Testing eight moments of five fermion modes

The c are fermion operators, and n = c†c. Does any state have these means?
  (a) ⟨n₂⟩ = 0.64, ⟨n₃⟩ = 0.24, ⟨n₄⟩ = 0.26, ⟨n₁n₃⟩ = 0.18, ⟨n₂n₅⟩ = 0.38, ⟨n₃n₄⟩ = 0.08, ⟨c†₁c†₂c₅c₃⟩ = 0.12, ⟨c†₂c†₃c₅c₄⟩ = −0.2
  (b) ⟨n₂⟩ = 0.65, ⟨n₃⟩ = 0.5, ⟨n₄⟩ = 0.4, ⟨n₁n₃⟩ = 0.45, ⟨n₂n₅⟩ = 0.25, ⟨n₃n₄⟩ = 0.1, ⟨c†₁c†₂c₅c₃⟩ = 0.1, ⟨c†₂c†₃c₅c₄⟩ = −0.1
  (c) ⟨n₂⟩ = 0.58, ⟨n₃⟩ = 0.82, ⟨n₄⟩ = 1, ⟨n₁n₃⟩ = 0.28, ⟨n₂n₅⟩ = 0.5, ⟨n₃n₄⟩ = 0.22, ⟨c†₁c†₂c₅c₃⟩ = 0.16, ⟨c†₂c†₃c₅c₄⟩ = 0.2
  (d) ⟨n₂⟩ = 1, ⟨n₃⟩ = 0.52, ⟨n₄⟩ = 0.36, ⟨n₁n₃⟩ = 0.14, ⟨n₂n₅⟩ = 0.16, ⟨n₃n₄⟩ = 0.3, ⟨c†₁c†₂c₅c₃⟩ = −0.32, ⟨c†₂c†₃c₅c₄⟩ = −0.22

(a) For A = x₁·c†₁c₃ + x₂·c†₃c₄ + x₃·c†₅c₂ with real x, every state has ⟨A†A⟩ = xᵀMx ≥ 0 (the G condition). Here Mᵢⱼ is the real part of ⟨Oᵢ†Oⱼ⟩, for the operators O in A. The given means are real, so the adjoint of each operator has the same mean:
  M₁₁ = ⟨n₃⟩ − ⟨n₁n₃⟩; M₁₂ = 0; M₁₃ = ⟨c†₁c†₂c₅c₃⟩
  M₂₂ = ⟨n₄⟩ − ⟨n₃n₄⟩; M₂₃ = −⟨c†₂c†₃c₅c₄⟩
  M₃₃ = ⟨n₂⟩ − ⟨n₂n₅⟩
With the given numbers, M = [[0.06, 0, 0.12], [0, 0.18, 0.2], [0.12, 0.2, 0.26]]. No principal 2 × 2 minor is negative. Completing squares,
  50xᵀMx = 3(x₁ + 2x₃)² + (10x₂ + x₃)² − 91x₂².

The squared forms are independent, so a negative coefficient makes xᵀMx negative for some x, and no state has these means. For example, A = c†₁c₃ + c†₃c₄ − c†₅c₂ demands ⟨n₂⟩ + ⟨n₃⟩ + ⟨n₄⟩ − ⟨n₁n₃⟩ − ⟨n₂n₅⟩ − ⟨n₃n₄⟩ − 2⟨c†₁c†₂c₅c₃⟩ + 2⟨c†₂c†₃c₅c₄⟩ ≥ 0, but 0.64 + 0.24 + 0.26 − 0.18 − 0.38 − 0.08 − 2·0.12 + 2·(−0.2) = −0.14.

(b) With the given numbers, M = [[0.05, 0, 0.1], [0, 0.3, 0.1], [0.1, 0.1, 0.4]]. Completing squares,
  20xᵀMx = (x₁ + 2x₃)² + (x₂ + 2x₃)² + 5x₂².

No square has a negative coefficient, which proves nothing by itself. But the means are those of 2|11100⟩ − 2|11010⟩ − 2|11001⟩ + |10110⟩ + 2|10101⟩ − |10011⟩ − |01011⟩ + |00111⟩ (created in the order of the modes), of squared norm 20.

(c) With the given numbers, M = [[0.54, 0, 0.16], [0, 0.78, −0.2], [0.16, −0.2, 0.08]]. Completing squares,
  50xᵀMx = (1/27)(27x₁ + 8x₃)² + (1/297)(−135x₂ + 22x₃)² − (246/11)x₂².

No state has these means: A = c†₁c₃ − c†₃c₄ − 3c†₅c₂ demands 9⟨n₂⟩ + ⟨n₃⟩ + ⟨n₄⟩ − ⟨n₁n₃⟩ − 9⟨n₂n₅⟩ − ⟨n₃n₄⟩ − 6⟨c†₁c†₂c₅c₃⟩ − 6⟨c†₂c†₃c₅c₄⟩ ≥ 0, but 9·0.58 + 0.82 + 1 − 0.28 − 9·0.5 − 0.22 − 6·0.16 − 6·0.2 = −0.12.

(d) With the given numbers, M = [[0.38, 0, −0.32], [0, 0.06, 0.22], [−0.32, 0.22, 0.84]]. Completing squares,
  50xᵀMx = (1/3)(3x₂ + 11x₃)² + (1/15)(−48x₁ + 5x₃)² − (673/5)x₁².

No state has these means: A = c†₁c₃ − 2c†₃c₄ + c†₅c₂ demands ⟨n₂⟩ + ⟨n₃⟩ + 4⟨n₄⟩ − ⟨n₁n₃⟩ − ⟨n₂n₅⟩ − 4⟨n₃n₄⟩ + 2⟨c†₁c†₂c₅c₃⟩ + 4⟨c†₂c†₃c₅c₄⟩ ≥ 0, but 1 + 0.52 + 4·0.36 − 0.14 − 0.16 − 4·0.3 + 2·(−0.32) + 4·(−0.22) = −0.06.